A Schur complement for the Bose–Hubbard model on a pentagon

The bonds ⟨ij⟩ are 1–2, 1–5, 2–3, 3–4, 4–5. N bosons have H = −Σ t(bᵢ†bⱼ + bⱼ†bᵢ) + Σ U nᵢ(nᵢ − 1)/2. Enclose the lowest eigenvalue E₀ for
  (a) N = 4; t = 1; U = 20
  (b) N = 4; t = 1; U = 2

Bounds, including intermediate ones, are rounded outwards (lower ones down, upper ones up). Percentages come from the rounded numbers as printed.

(a) Use the symmetric wavefunction ψ of the N positions, labelled by the sites' occupations. A hop from a site with n bosons then carries a factor n. No off-diagonal element is positive, so by Perron–Frobenius some ground state is nonnegative and has every symmetry. Up to the site permutations (1 2 3 4 5) and (1 2)(3 5), the amplitudes (with their weights) are ψ₁ on 40000 (5), ψ₂ on 31000 (40), ψ₃ on 30100 (40), ψ₄ on 22000 (30), ψ₅ on 21100 (120), ψ₆ on 21010 (120), ψ₇ on 21001 (60), ψ₈ on 20200 (30), ψ₉ on 20110 (60), ψ₁₀ on 11110 (120). The weight w counts the configurations that share an amplitude, times N!/Π nᵢ!. H is symmetric for the squared norm Σ wψ², and ⟨H⟩ = Σ wψ(Hψ)/Σ wψ². On the amplitudes, H acts as
  (Hψ)₁ = 120ψ₁ − 8ψ₂
  (Hψ)₂ = −ψ₁ + 60ψ₂ − ψ₃ − 3ψ₄ − 3ψ₇
  (Hψ)₃ = −ψ₂ + 59ψ₃ − 3ψ₅ − 3ψ₆
  (Hψ)₄ = −4ψ₂ + 40ψ₄ − 4ψ₅
  (Hψ)₅ = −ψ₃ − ψ₄ + 20ψ₅ − ψ₆ − 2ψ₇ − ψ₈ − 2ψ₁₀
  (Hψ)₆ = −ψ₃ − ψ₅ + 18ψ₆ − ψ₇ − ψ₉ − 2ψ₁₀
  (Hψ)₇ = −2ψ₂ − 4ψ₅ − 2ψ₆ + 20ψ₇
  (Hψ)₈ = −4ψ₅ + 40ψ₈ − 4ψ₉
  (Hψ)₉ = −2ψ₆ − 2ψ₈ + 20ψ₉ − 4ψ₁₀
  (Hψ)₁₀ = −2ψ₅ − 2ψ₆ − 2ψ₉ − 2ψ₁₀

Single out ψ₁₀, which has the lowest diagonal entry. Call its index a, and write Hₐₖ for the coefficient of ψₖ in (Hψ)ₐ. The block Q of the other amplitudes has no positive off-diagonal element. So for any positive vector u, it exceeds the diagonal matrix of the ratios dₖ = (Qu)ₖ/uₖ by a sum of squares. Eliminating those amplitudes then proves H ≥ E, if E is below every dₖ and Σₖ HₐₖHₖₐ/(dₖ − E) ≤ Hₐₐ − E. With u = (1, …, 1) the ratios are 112, 52, 52, 32, 14, 14, 12, 32, 16, and E = −2.9 passes:
  4/(14 + 2.9) + 4/(14 + 2.9) + 8/(16 + 2.9) ≤ 0.8967 ≤ −2 + 2.9 = 0.9.

With u = (1, 1, 1, 1, 3, 3, 1, 1, 5) the ratios are 112, 52, 40, 24, 52/3, 44/3, 0, 8, 92/5, and E = −2.81 passes:
  4/(52/3 + 2.81) + 4/(44/3 + 2.81) + 8/(92/5 + 2.81) ≤ 0.8047 ≤ −2 + 2.81 = 0.81.

For an upper bound, ψ = (0, 0, 0, 0, 3, 3, 1, 1, 5, 27) has Hψ = (0, −3, −18, −12, 0, −9, 2, 8, −16, −76) and ⟨H⟩ = (−3240 + 120 + 240 − 4800 − 246240)/(1080 + 1080 + 60 + 30 + 1500 + 87480) = −8464/3041 ≤ −2.7832. Second-order perturbation theory, Hₐₐ − Σₖ HₐₖHₖₐ/(Hₖₖ − Hₐₐ), gives −2 − 2/11 − 1/5 − 4/11 ≈ −2.745, provably too high.

Hence −2.81 ≤ E₀ ≤ −2.7832, a gap of 0.96% of the trial energy's depth below the best unsymmetrized configuration (at 0). Numerically (uncertified) E₀ ≈ −2.7927, so the lower bound has 65% of the slack.

(b) Now
  (Hψ)₁ = 12ψ₁ − 8ψ₂
  (Hψ)₂ = −ψ₁ + 6ψ₂ − ψ₃ − 3ψ₄ − 3ψ₇
  (Hψ)₃ = −ψ₂ + 5ψ₃ − 3ψ₅ − 3ψ₆
  (Hψ)₄ = −4ψ₂ + 4ψ₄ − 4ψ₅
  (Hψ)₅ = −ψ₃ − ψ₄ + 2ψ₅ − ψ₆ − 2ψ₇ − ψ₈ − 2ψ₁₀
  (Hψ)₆ = −ψ₃ − ψ₅ − ψ₇ − ψ₉ − 2ψ₁₀
  (Hψ)₇ = −2ψ₂ − 4ψ₅ − 2ψ₆ + 2ψ₇
  (Hψ)₈ = −4ψ₅ + 4ψ₈ − 4ψ₉
  (Hψ)₉ = −2ψ₆ − 2ψ₈ + 2ψ₉ − 4ψ₁₀
  (Hψ)₁₀ = −2ψ₅ − 2ψ₆ − 2ψ₉ − 2ψ₁₀

Single out ψ₁₀. With u = (1, …, 1) the ratios are 4, −2, −2, −4, −4, −4, −6, −4, −2, and E = −6.69 passes:
  4/(−4 + 6.69) + 4/(−4 + 6.69) + 8/(−2 + 6.69) ≤ 4.6798 ≤ −2 + 6.69 = 4.69.

With u = (5, 11, 16, 15, 25, 28, 22, 23, 32) the ratios are −28/5, −6, −45/8, −28/5, −76/25, −95/28, −67/11, −136/23, −19/16, and E = −6.24 passes:
  4/(−76/25 + 6.24) + 4/(−95/28 + 6.24) + 8/(−19/16 + 6.24) ≤ 4.2383 ≤ −2 + 6.24 = 4.24.

For an upper bound, ψ = (1, 3, 4, 4, 7, 8, 6, 6, 9, 11) has Hψ = (−12, −17, −28, −24, −42, −48, −38, −40, −54, −70) and ⟨H⟩ = (−60 − 2040 − 4480 − 2880 − 35280 − 46080 − 13680 − 7200 − 29160 − 92400)/(5 + 360 + 640 + 480 + 5880 + 7680 + 2160 + 1080 + 4860 + 14520) ≤ −6.1930. Second-order perturbation theory gives −2 − 1 − 2 − 2 = −7, provably too low.

Hence −6.24 ≤ E₀ ≤ −6.1930, a gap of 0.76% of the trial energy's depth below the best unsymmetrized configuration (at 0). Numerically E₀ ≈ −6.1978, so the lower bound has 90% of the slack.